The order of levels in a three-term power-law potential in two dimensions

(a) A particle in two dimensions has H = −∇² + V with V = r − 16/r + 1/r² (ħ²/2m = 1). Let E(n, ℓ) be the level with n radial nodes and angular momentum ℓ ≥ 0. Place E(1, 0) among the nodeless levels E(0, ℓ).
(b) As in (a), with V = 4r − 16/r + 1/r².

Bounds are rounded outwards (lower ones down, upper ones up). Percentages come from the rounded numbers as printed.

(a) Sector ℓ = 0. Here ∇²ψ = ψ″ + ψ′/r, with weight r. The Kratzer potential V₀ = 1/r² − 33/(2r) has levels eₙ = −1089/(4(2n + 3)²). Since
  r(V − V₀ − 7/5) = r² − 7r/5 + 1/2 = (r − 7/10)² + 1/100 ≥ 0
min–max gives E(1, 0) ≥ −1089/100 + 7/5 = −949/100.

Take φ = r e^(−10r/3) and the orthogonal χ = (r − 3/5)φ. Matrix elements are taken as (g, Hh) = ∫(g′h′ + Vgh). Averaging over the normalized φ², ⟨rⁿ⁺¹⟩/⟨rⁿ⟩ = 3(n + 4)/20, so ⟨1/r²⟩ = 200/27, ⟨1/r⟩ = 20/9, ⟨r⟩ = 3/5, ⟨r²⟩ = 9/20 and ⟨r³⟩ = 81/200. Then
  (φ, Hφ) = ⟨r + 100/9 − 68/(3r) + 2/r²⟩ = 3/5 + 100/9 − 1360/27 + 400/27 = −1073/45
  (φ, Hχ) = ⟨r² + 473r/45 − 98/3 + 83/(5r) − 6/(5r²)⟩ = 9/20 + 473/75 − 98/3 + 332/9 − 80/9 = 209/100
  (χ, Hχ) = ⟨r³ + 446r²/45 − 3173r/75 + 201/5 − 294/(25r) + 18/(25r²)⟩ = 81/200 + 223/50 − 3173/125 + 201/5 − 392/15 + 16/3 = −1119/1000
  ‖χ‖² = ⟨r² − 6r/5 + 9/25⟩ = 9/20 − 18/25 + 9/25 = 9/100
The Ritz values solve (E + 1073/45)(E + 373/30) = 43681/900, so E(0, 0) ≤ −653/36 − √((1027/180)² + 43681/900) < −27.14 and E(1, 0) ≤ −653/36 + √((1027/180)² + 43681/900) < −9.13.

Sector ℓ = 1, where ψ = rf(r) times a harmonic and the weight is r³. Take f = φ = √r·e^(−9r/2), so that f′/φ = 1/(2r) − 9/2. Averaging over the normalized φ², ⟨rⁿ⁺¹⟩/⟨rⁿ⟩ = (n + 5)/9, so ⟨1/r²⟩ = 27/4, ⟨1/r⟩ = 9/4 and ⟨r⟩ = 5/9. Then
  kinetic = ⟨81/4 − 9/(2r) + 1/(4r²)⟩ = 81/4 − 81/8 + 27/16 = 189/16
  potential = ⟨r − 16/r + 1/r²⟩ = 5/9 − 36 + 27/4 = −1033/36
and E(0, 1) ≤ 189/16 − 1033/36 = −2431/144 < −16.88.

Sector ℓ = 2, where ψ = r²f(r) times a harmonic and the weight is r⁵. Here H ≥ inf U with U = V + div W − W² and div W = W′ + 5W/r. For W = 3,
  div W = 15/r and W² = 9
  U = r − 9 − 1/r + 1/r²
  r²(U + 8) = r³ − r² − r + 1 = (r − 1)²(r + 1) ≥ 0
so E(0, 2) ≥ −8.

So E(0, 1) < E(1, 0) < E(0, 2), with −9.49 ≤ E(1, 0) ≤ −9.13, a width of 1.9% of its numerical height above E(0, 0). Numerically (uncertified), E(1, 0) ≈ −9.141, E(0, 0) ≈ −28.071, E(0, 1) ≈ −16.894 and E(0, 2) ≈ −7.478.

(b) Sector ℓ = 0. Here ∇²ψ = ψ″ + ψ′/r, with weight r. The Kratzer potential V₀ = 1/r² − 18/r has levels eₙ = −324/(2n + 3)². Since
  r(V − V₀ − 28/5) = 4r² − 28r/5 + 2 = 4(r − 7/10)² + 1/25 ≥ 0
min–max gives E(1, 0) ≥ −324/25 + 28/5 = −184/25.

Take φ = r e^(−7r/2) and the orthogonal χ = (r − 4/7)φ. Averaging over the normalized φ², ⟨rⁿ⁺¹⟩/⟨rⁿ⟩ = (n + 4)/7, so ⟨1/r²⟩ = 49/6, ⟨1/r⟩ = 7/3, ⟨r⟩ = 4/7, ⟨r²⟩ = 20/49 and ⟨r³⟩ = 120/343. Then
  (φ, Hφ) = ⟨4r + 49/4 − 23/r + 2/r²⟩ = 16/7 + 49/4 − 161/3 + 49/3 = −1915/84
  (φ, Hχ) = ⟨4r² + 279r/28 − 67/2 + 113/(7r) − 8/(7r²)⟩ = 80/49 + 279/49 − 67/2 + 113/3 − 28/3 = 635/294
  (χ, Hχ) = ⟨4r³ + 215r²/28 − 2092r/49 + 275/7 − 536/(49r) + 32/(49r²)⟩ = 480/343 + 1075/343 − 8368/343 + 275/7 − 536/21 + 16/3 = −790/1029
  ‖χ‖² = ⟨r² − 8r/7 + 16/49⟩ = 20/49 − 32/49 + 16/49 = 4/49
The Ritz values solve (E + 1915/84)(E + 395/42) = 403225/7056, so E(0, 0) ≤ −2705/168 − √((375/56)² + 403225/7056) < −26.20 and E(1, 0) ≤ −2705/168 + √((375/56)² + 403225/7056) < −6.00.

Sector ℓ = 1, where ψ = rf(r) times a harmonic and the weight is r³. Take f = φ = r e^(−6r), so that f′/φ = 1/r − 6. Averaging over the normalized φ², ⟨rⁿ⁺¹⟩/⟨rⁿ⟩ = (n + 6)/12, so ⟨1/r²⟩ = 36/5, ⟨1/r⟩ = 12/5 and ⟨r⟩ = 1/2. Then
  kinetic = ⟨36 − 12/r + 1/r²⟩ = 36 − 144/5 + 36/5 = 72/5
  potential = ⟨4r − 16/r + 1/r²⟩ = 2 − 192/5 + 36/5 = −146/5
and E(0, 1) ≤ 72/5 − 146/5 = −74/5 = −14.8.

Sector ℓ = 2, where ψ = r²f(r) times a harmonic and the weight is r⁵. Here H ≥ inf U with U = V + div W − W² and div W = W′ + 5W/r. For W = 3,
  div W = 15/r and W² = 9
  U = 4r − 9 − 1/r + 1/r²
  r²(U + 28/5) = 4r³ − 17r²/5 − r + 1 = (r − 7/10)²(4r + 8/5) + (3/5)(r − 3/5)² ≥ 0
so E(0, 2) ≥ −28/5 = −5.6.

So E(0, 1) < E(1, 0) < E(0, 2), with −7.36 ≤ E(1, 0) ≤ −6.00, a width of 6.5% of its numerical height above E(0, 0). Numerically (uncertified), E(1, 0) ≈ −6.077, E(0, 0) ≈ −26.968, E(0, 1) ≈ −15.235 and E(0, 2) ≈ −4.558.